A trapped atom with Weyl spin–orbit coupling

A spin-½ particle in three continuum dimensions has H = ½p² + ½r² + 0.25σ·p − 0.2σ·L, with Pauli matrices σ and ħ = m = 1. Enclose E, the lowest level of total angular momentum J = 5/2.

Bounds, including intermediate ones, are rounded outwards (lower ones down, upper ones up). Relative gaps and percentages come from the printed numbers.

The oscillator states (n, ℓ) in this sector have ℓ = 2 or 3, and energy 2n + ℓ + 3/2. On them σ·L = 2 and −4. The term in σ·p joins (n, 2) to (n, 3), with the squared element 0.0625(n + 7/2), and (n, 3) to (n + 1, 2), with 0.0625(n + 1). The sector is a chain with energies aᵢ and bonds bᵢ from i to i + 1:
i | n, ℓ | aᵢ | bᵢ²
0 | 0, 2 | 3.1 | 7/32
1 | 0, 3 | 5.3 | 0.0625
2 | 1, 2 | 5.1 | 9/32
3 | 1, 3 | 7.3 | 0.125
4 | 2, 2 | 7.1 | 0.34375
5 | 2, 3 | 9.3 | 0.1875
6 | 3, 2 | 9.1 | 0.40625

Cutting the chain gives upper bounds. For lower bounds, Cauchy–Schwarz trades each bond b of the tail for shifts −w and −b²/w of its two sites. If the tail then stays above ε, there are at most as many levels below ε as negative pivots dᵢ = aᵢ − ε − bᵢ²/dᵢ₊₁.

Keep 3 sites, with w alternating between 0.066 and 0.032 from b₂ on. Site 3 becomes 7.3 − 0.032 − (9/32)/0.066 ≥ 3.006636, and site 4 becomes 7.1 − 0.066 − 0.125/0.032 ≥ 3.127750. Every two sites these rise by 1.1 and 0.047. At ε = 3.003454:
  d₂ = 2.096546 − 0.066 ≈ 2.030546
  d₁ = 2.296546 − 0.0625/2.030546 ≈ 2.2657661
  d₀ = 0.096546 − (7/32)/2.2657661 ≈ 0.00000029
With no negative pivots, E ≥ 3.003454. The plain cut at ε = 3.003494 has
  d₂ = 2.096506
  d₁ = 2.296506 − 0.0625/2.096506 ≈ 2.2666945
  d₀ = 0.096506 − (7/32)/2.2666945 ≈ −0.00000017
With one negative pivot, E ≤ 3.003494.

Keep 5 sites, with w alternating between 0.055 and 0.032 from b₄ on. Site 5 becomes 9.3 − 0.032 − 0.34375/0.055 ≥ 3.0180000000, and site 6 becomes 9.1 − 0.055 − 0.1875/0.032 ≥ 3.1856250000. Every two sites these rise by 0.86 and 0.047. At ε = 3.0034543174:
  d₄ = 4.0965456826 − 0.055 ≈ 4.041546
  d₃ = 4.2965456826 − 0.125/4.041546 ≈ 4.26561692
  d₂ = 2.0965456826 − (9/32)/4.26561692 ≈ 2.0306114918
  d₁ = 2.2965456826 − 0.0625/2.0306114918 ≈ 2.26576677671
  d₀ = 0.0965456826 − (7/32)/2.26576677671 ≈ 0.000000000031
With no negative pivots, E ≥ 3.0034543174. The plain cut at ε = 3.0034543215 has
  d₄ = 4.0965456785
  d₃ = 4.2965456785 − 0.125/4.096546 ≈ 4.26603217
  d₂ = 2.0965456785 − (9/32)/4.26603217 ≈ 2.030617906
  d₁ = 2.2965456785 − 0.0625/2.030617906 ≈ 2.2657668698
  d₀ = 0.0965456785 − (7/32)/2.2657668698 ≈ −0.00000000010
With one negative pivot, E ≤ 3.0034543215.

In exact arithmetic, with gaps relative to the oscillator energy 1:
sites | first w | lower | upper | relative gap | seconds
1 | 0.097 | 3.002 | 3.101 | 0.099 | 0.03
2 | 0.032 | 3.0034 | 3.0047 | 0.0013 | 0.04
3 | 0.066 | 3.003454 | 3.003494 | 4.0e-5 | 0.03
4 | 0.032 | 3.00345430 | 3.00345462 | 3.2e-7 | 0.04
5 | 0.055 | 3.0034543174 | 3.0034543215 | 4.1e-9 | 0.03

The eigenstate's weights on sites 0 to 4 are about 0.9585, 0.0408, 6.2e-4, 9.6e-6 and 7.3e-8 (uncertified). Second-order perturbation theory from site 0 gives 3.1 − (7/32)/2.2 ≈ 3.00057, which is below the best lower bound by 0.29% of 1.

The lowest level at four values of J:
J | without σ·p | lower | upper
1/2 | 1.5 | 1.43464 | 1.43465
3/2 | 2.3 | 2.21569 | 2.21570
5/2 | 3.1 | 3.00345 | 3.00346
7/2 | 3.9 | 3.79483 | 3.79484
Of these, J = 1/2 is the lowest.